CN¹²⁺ at a bond length of 0.15: a lower bound from the local energy, built term by term

An electron moves around two fixed nuclei on the z axis: A, of charge 7, at z = −0.075, and B, of charge 6, at z = 0.075. Its distances are a from A and b from B. E is the ground-state energy. In atomic units, without the constant Coulomb energy between A and B,
  H = −∇²/2 + V, with V = −7/a − 6/b.
A large variational calculation gives E ≈ −61.9902 (computed), and the continuum starts at 0. The task is to prove a lower bound without a basis set.

Use the prolate spheroidal coordinates λ = 20(a + b)/3 and μ = 20(a − b)/3, and let p = λ² − μ², so that λ ≥ 1, −1 ≤ μ ≤ 1 and V = 40μ/(3p) − 520λ/(3p). The lowest state is unique and has no nodes, so it is a function of λ and μ. With Δ = ∇²,
  |∇λ|² = 1600(λ² − 1)/(9p), |∇μ|² = 1600(1 − μ²)/(9p), ∇λ·∇μ = 0, Δλ = 3200λ/(9p), Δμ = −3200μ/(9p).

The local energy of φ = exp(−S) is
  W = Hφ/φ = V + ΔS/2 − |∇S|²/2.
For any state ψ of this form, integration by parts gives ⟨ψ|H − W|ψ⟩ = ∫|∇ψ − ψ∇φ/φ|²/2 ≥ 0, so E ≥ inf W (Barta's inequality). Here S must be finite inside the region. It may have cusps, but no kink across a surface, which would add a delta function to W. W is concave in the coefficients of S, so optimizing them is a convex problem with one constraint for each configuration, and only a few constraints are active. Adding a multiple of f to S changes W at the rate Δf/2 − ∇S·∇f. It can raise the best bound by at most its coefficient times the sum of these rates, weighted by the active constraints' Lagrange multipliers. Limits are for ε → 0⁺. Where W diverges, the constraint is that its leading coefficient is not negative, and the rates are those of that coefficient. The rates use the printed coefficients. Multipliers and optimized values are only computed. The multipliers add up to 1, apart from those where W diverges, and negligible ones are left out. “Proved” means that W ≥ the bound, with its denominators cleared, was verified rigorously for all configurations by Bernstein subdivision. Proved bounds are rounded down, and the gaps and their percentages come from the bounds and E as printed.

Start with S = αλ + βμ, for which
  W = −800α²(λ² − 1)/(9p) − 800β²(1 − μ²)/(9p) + 40(40α − 39)λ/(9p) + 40(3 − 40β)μ/(9p).
With β = 0.075 and α = 0.98, E ≥ −86 is proved, which leaves a gap of 24 to the computed E.
At the optimum, the active constraints are:
  (1) λ = 3, μ = 1 (on the axis, 0.15 from B): W = −800α²/9 + 200α/3 − 200β/9 − 190/3, multiplier 1
  (2) λ = 1, μ = ε − 1 (at A): εW → 800α/9 + 800β/9 − 280/3, multiplier 0.72
  (3) λ = 1 + ε, μ = 1 (at B): εW → 800α/9 − 800β/9 − 80, multiplier 0.47
Constraint (1) lies on μ = 1, where
  W = −800α²/9 + 40(3 − 40β)/(9(λ² − 1)) + 40(40α − 39)λ/(9(λ² − 1)).

Each new term comes from a scan of simple ones, with constants sized from the variational wave function. Every candidate in turn is added, with all the coefficients roughly optimized, and one is picked by how much of the gap it closes, with a penalty for a long Δf. The other candidates shown are sampled afterwards, favouring those that gain, but leaving out any that beat it or nearly tie. Pairs of the candidates shown are tried too, though some may be skipped. A pair is kept only if it looks clearly better than those tried that include the term picked and have no tiny coefficient. The search also tries dropping a term that it added earlier, or changing any constant in it. These tries are reported only when they are adopted.

Round 1. About 20 candidates are tried for a term γf, including these:
  f = μ², Δf = 3200(1 − 3μ²)/(9p).
  f = 1/(4 − μ), Δf = (3200(1 − μ²)/(4 − μ)³ − 3200μ/(4 − μ)²)/(9p).
  f = μ²/(1 + μ²), Δf = (3200(1 − 3μ²)/(1 + μ²) + 3200(7μ⁴ − 5μ²)/(1 + μ²)² + 12800(μ⁴ − μ⁶)/(1 + μ²)³)/(9p).
  f = μ⁴, Δf = 6400(3μ² − 5μ⁴)/(9p).
One more from the sample is left out, because its weighted sum of rates is unreliable.
With all the coefficients optimized again:
  f | rates at (1), (2), (3) | weighted sum | best γ | bound
  μ² | −44, −180, −180 | −260 | −0.12 | −63.8
  1/(4 − μ) | −2.5, 3.6, −9.9 | −4.6 | −8.3 | −65.8
  μ²/(1 + μ²) | −11, −44, −44 | −63 | −0.27 | −71.6
  μ⁴ | −89, −360, −360 | −520 | −0.063 | −69.9
Keep μ², so that S = αλ + βμ + γμ².
With γ = −0.12, β = 0.086 and α = 0.78, E ≥ −63.82 is proved, which leaves a gap of 1.8.
At the optimum, the active constraints are:
  (1) λ = 1.83, μ = −0.49 (0.10 from A): multiplier 0.75
  (2) λ = 1.83, μ = 0.85 (0.074 from B): multiplier 0.25

Round 2. About 20 candidates are tried for a term δf, including these:
  f = ln(1 + λ + μ), Δf = (3200(λ − μ)/(1 + λ + μ) + 1600(μ² − λ²)/(1 + λ + μ)²)/(9p).
  f = μ⁴.
  f = μ⁴/λ², Δf = 3200(2μ²/λ² − μ⁴/λ⁴ − 3μ⁴/λ²)/(3p).
  f = ln(2 + λ + μ), Δf = (3200(λ − μ)/(2 + λ + μ) + 1600(μ² − λ²)/(2 + λ + μ)²)/(9p).
  f = ln(0.3 + μ²), Δf = (3200(1 − 3μ²)/(0.3 + μ²) + 6400(μ⁴ − μ²)/(0.3 + μ²)²)/(9p).
With all the coefficients optimized again:
  f | rates at (1), (2) | weighted sum | best δ | bound
  ln(1 + λ + μ) | −8.1, −22 | −12 | −0.050 | −63.27
  μ⁴ | 54, −54 | 27 | no gain (meaning under about 1% of what is left to gain)
  μ⁴/λ² | 18, 6.0 | 15 | 0.0068 | −63.73
  ln(2 + λ + μ) | −2.3, −16 | −5.7 | −0.15 | −63.12
  ln(0.3 + μ²) | −26, −100 | −45 | −0.0021 | −63.71
Keep ln(2 + λ + μ), so that S = αλ + βμ + γμ² + δ ln(2 + λ + μ).
With δ = −0.15, γ = −0.13, β = 0.12 and α = 0.822, E ≥ −63.15 is proved, which leaves a gap of 1.2.
At the optimum, the active constraints are:
  (1) λ = 2.16, μ = 0.63 (0.11 from B): multiplier 0.633
  (2) λ = 1.56, μ = −0.49 (0.080 from A): multiplier 0.36
  (3) λ = 1, μ = −0.9 (between A and B, 0.0075 from A): multiplier 0.007
Constraint (3) lies on λ = 1, where
  W = 1600γ/9 + 40(40α − 39)/(9(1 − μ²)) + 40(3 − 40β)μ/(9(1 − μ²)) − 3200γμ²/(9(1 − μ²)) + 1600δ/(9(1 − μ²)(3 + μ)) − 1600δμ/(9(1 − μ²)(3 + μ)) − 800δ/(9(3 + μ)²) − 800(β + 2γμ + δ/(3 + μ))²/9.

Round 3. About 17 candidates are tried for a term ηf, including these:
  f = μ/(5 + λ), Δf = (−3200μ/(5 + λ) − 3200λμ/(5 + λ)² + 3200μ(λ² − 1)/(5 + λ)³)/(9p).
  f = μ/(1 + λ), Δf = (−3200μ/(1 + λ) − 3200λμ/(1 + λ)² + 3200μ(λ² − 1)/(1 + λ)³)/(9p).
  f = 1/(2 − μ), Δf = (3200(1 − μ²)/(2 − μ)³ − 3200μ/(2 − μ)²)/(9p).
  f = ln(0.3 + μ²).
With all the coefficients optimized again:
  f | rates at (1), (2), (3) | weighted sum | best η | bound
  μ/(5 + λ) | −2.8, 4.4, 160 | 0.93 | 0.86 | −62.58
  μ/(1 + λ) | −2.7, 10, 610 | 6.2 | 0.11 | −62.54
  1/(2 − μ) | −3.2, 8.4, 100 | 1.7 | 0.014 | −63.11
  ln(0.3 + μ²) | −49, −37, −1400 | −54 | −0.00089 | −63.09
Keep μ/(1 + λ), so that S = αλ + βμ + γμ² + δ ln(2 + λ + μ) + ημ/(1 + λ).
With η = 0.106, δ = −0.23, γ = −0.126, β = 0.11 and α = 0.839, E ≥ −62.58 is proved, which leaves a gap of 0.59.

So far, S = 0.839λ + 0.11μ − 0.126μ² − 0.23 ln(2 + λ + μ) + 0.106μ/(1 + λ)
gives E ≥ −62.58. The gap is 2.5% of the first one, and 0.95% of the binding energy. Optimized, all the terms give −62.54, and leaving out one that was added earlier would give:
  without μ²: −84
  without ln(2 + λ + μ): −63.78

The search went further. Those steps are left out, as each gained little or was not proved, but they did lead to a better bound. The best one proved is E ≥ −62.53, which leaves a gap of 0.54, and comes from
  S = 0.8387λ + 0.1105μ − 0.125μ² − 0.23 ln(2 + λ + μ) + 0.106μ/(1 + λ) − 0.0009 ln(0.3 + μ²).